Exactly solvable pieces for the spin-1/2 Heisenberg model on the bond-decorated hyperhoneycomb lattice, J = (1, 1/2)

Spins 1/2 sit on the infinite hyperhoneycomb lattice with an extra site on every bond. Its 3D cell has ten sites (A1 to A4, B1, B2, C1 to C4), and C1(0,−1,0) is C1 shifted by (0,−1,0) cells. Each cell's twelve bonds form two symmetry classes:
class 1, J₁ = 1: A1–B1, A2–B2, A3–B1, A4–B2 (making three-site paths)
class 2, J₂ = 1/2: A1–C1, A1–C2, A2–C1(0,−1,0), A2–C2, A3–C3(0,0,1), A3–C4(−1,0,1), A4–C3, A4–C4 (making chains)
H = Σ J Sᵢ·Sⱼ counts each bond once, with ħ = 1. Bound the ground-state energy per site, e.

Decimal bounds are rounded outwards (lower ones down, upper ones up). Gaps and percentages come from the printed numbers.

Let cₖ be the mean of ⟨S·S⟩ over class k. The classes have 2/5 and 4/5 bonds per site, so e = (2/5)c₁ + (2/5)c₂. An operator inequality on a small piece, averaged over its symmetry copies, constrains c₁ and c₂ in any state. Minimizing e under such constraints gives a lower bound. A piece's sites are numbered as listed, and a sum of spins shares its letter with its quantum number.

Single bonds allow −3/4 ≤ c₁, c₂ ≤ 1/4, so e ≥ −3/5, with the optimum c = (−3/4, −3/4).

Stars.
(a) On the two-arm star {B1, A1, A3}, K = S₂+S₃ and T = S₁+K give S₁·K = (1/2)T(T+1) − (1/2)K(K+1) − 3/8, with minimum −1 at (K, T) = (1, 1/2) (next 0 at (0, 1/2), then 1/2 at (1, 3/2)). Its two bonds of class 1 give 2c₁ ≥ −1, which the last optimum's −3/2 violates.
(b) On the three-arm star {A1, B1, C1, C2}, K = S₂+S₃+S₄ and T = S₁+K give S₁·K = (1/2)T(T+1) − (1/2)K(K+1) − 3/8, with minimum −5/4 at (K, T) = (3/2, 1) (next −3/4 at (1/2, 0), then 1/4 at (1/2, 1)). Its bonds 1–2 (class 1) and 1–3, 1–4 (class 2) give c₁ + 2c₂ ≥ −5/4, which the last optimum's −9/4 violates.
By (a) and (b), e = (1/10)(2c₁) + (1/5)(c₁ + 2c₂) ≥ −1/10 − 1/4 = −7/20, now at c = (−1/2, −3/8).

Trial states give upper bounds.
Put B1, B2, C1, C2, C3 and C4 down and A1, A2, A3 and A4 up in every cell. Then 4 of 4 and 8 of 8 bonds are antiparallel, so c = (−1/4, −1/4) and e ≤ −1/5 = −0.2.
On each antiparallel bond, with i up and j down, now apply exp(−2iθ SˣᵢSʸⱼ), and write s = sin θ, u = cos θ. These gates commute, and a partner of spin S shortens a site's mean spin by u^(2S). Summing 2S over a site's partners gives m = 3 (A1, A2, A3, A4) and 2 (B1, B2, C1, C2, C3, C4). With g = uᵐ⁻¹, a gated bond's ⟨S·S⟩ is multiplied by gᵢgⱼ + s(gᵢ + gⱼ):
  c₁ = −(1/4)u³ − (1/4)su − (1/4)su²
  c₂ = −(1/4)u³ − (1/4)su − (1/4)su²
At s = 0.43, c ≈ (−0.3687, −0.3687) and e ≤ −0.2949.
Or isolate the two-arm stars {A1, C1, C2} and {A4, C3, C4} and the bonds {A2, B2} and {A3, B1}, repeated in every cell. Rotation-averaged ground states make all other bonds vanish. On {A1, C1, C2}, K = S₂+S₃ and T = S₁+K give (1/2)S₁·K = (1/4)T(T+1) − (1/4)K(K+1) − 3/16, with minimum −1/2 at (K, T) = (1, 1/2). So e ≤ (−2 × 1/2 − 2 × 3/4)/10 = −1/4 = −0.25.

Each row keeps the pieces above it, except in the last column. Gaps run from the exact fractions above to the −0.2949 of the gated state, relative to its magnitude.
pieces added | inequalities kept for these pieces (the strongest for each left side) | e ≥ | gap | e ≥ from these and single bonds
single bonds | 4 | −0.6000 | 103% | −0.6000
stars | 4 | −0.3500 | 19% | −0.3500
Of the inequalities kept in all rows together, two aren't printed above, as no bound in the table needs them.

So −0.3500 ≤ e ≤ −0.2949. The gated state leaves slack 0.2626 in (a) and 0.1439 in (b). Multiplied by 1/10 and 1/5, that is 48% and 52% of the gap of 0.0551. With e ≤ −0.2949, the inequalities above force −0.500 ≤ c₁ ≤ −0.224; −0.513 ≤ c₂ ≤ −0.237.

Varying J₂ alone also uses:
  2c₂ ≥ −1, from equal weights on the two-arm star {A1, C1, C2}
The bound is then a broken line:
J₂ | optimal c | e ≥
0 to 1 | (−1/2, −3/8) | −1/5 − (3/10)J₂
1 to 2 | (−1/4, −1/2) | −1/10 − (2/5)J₂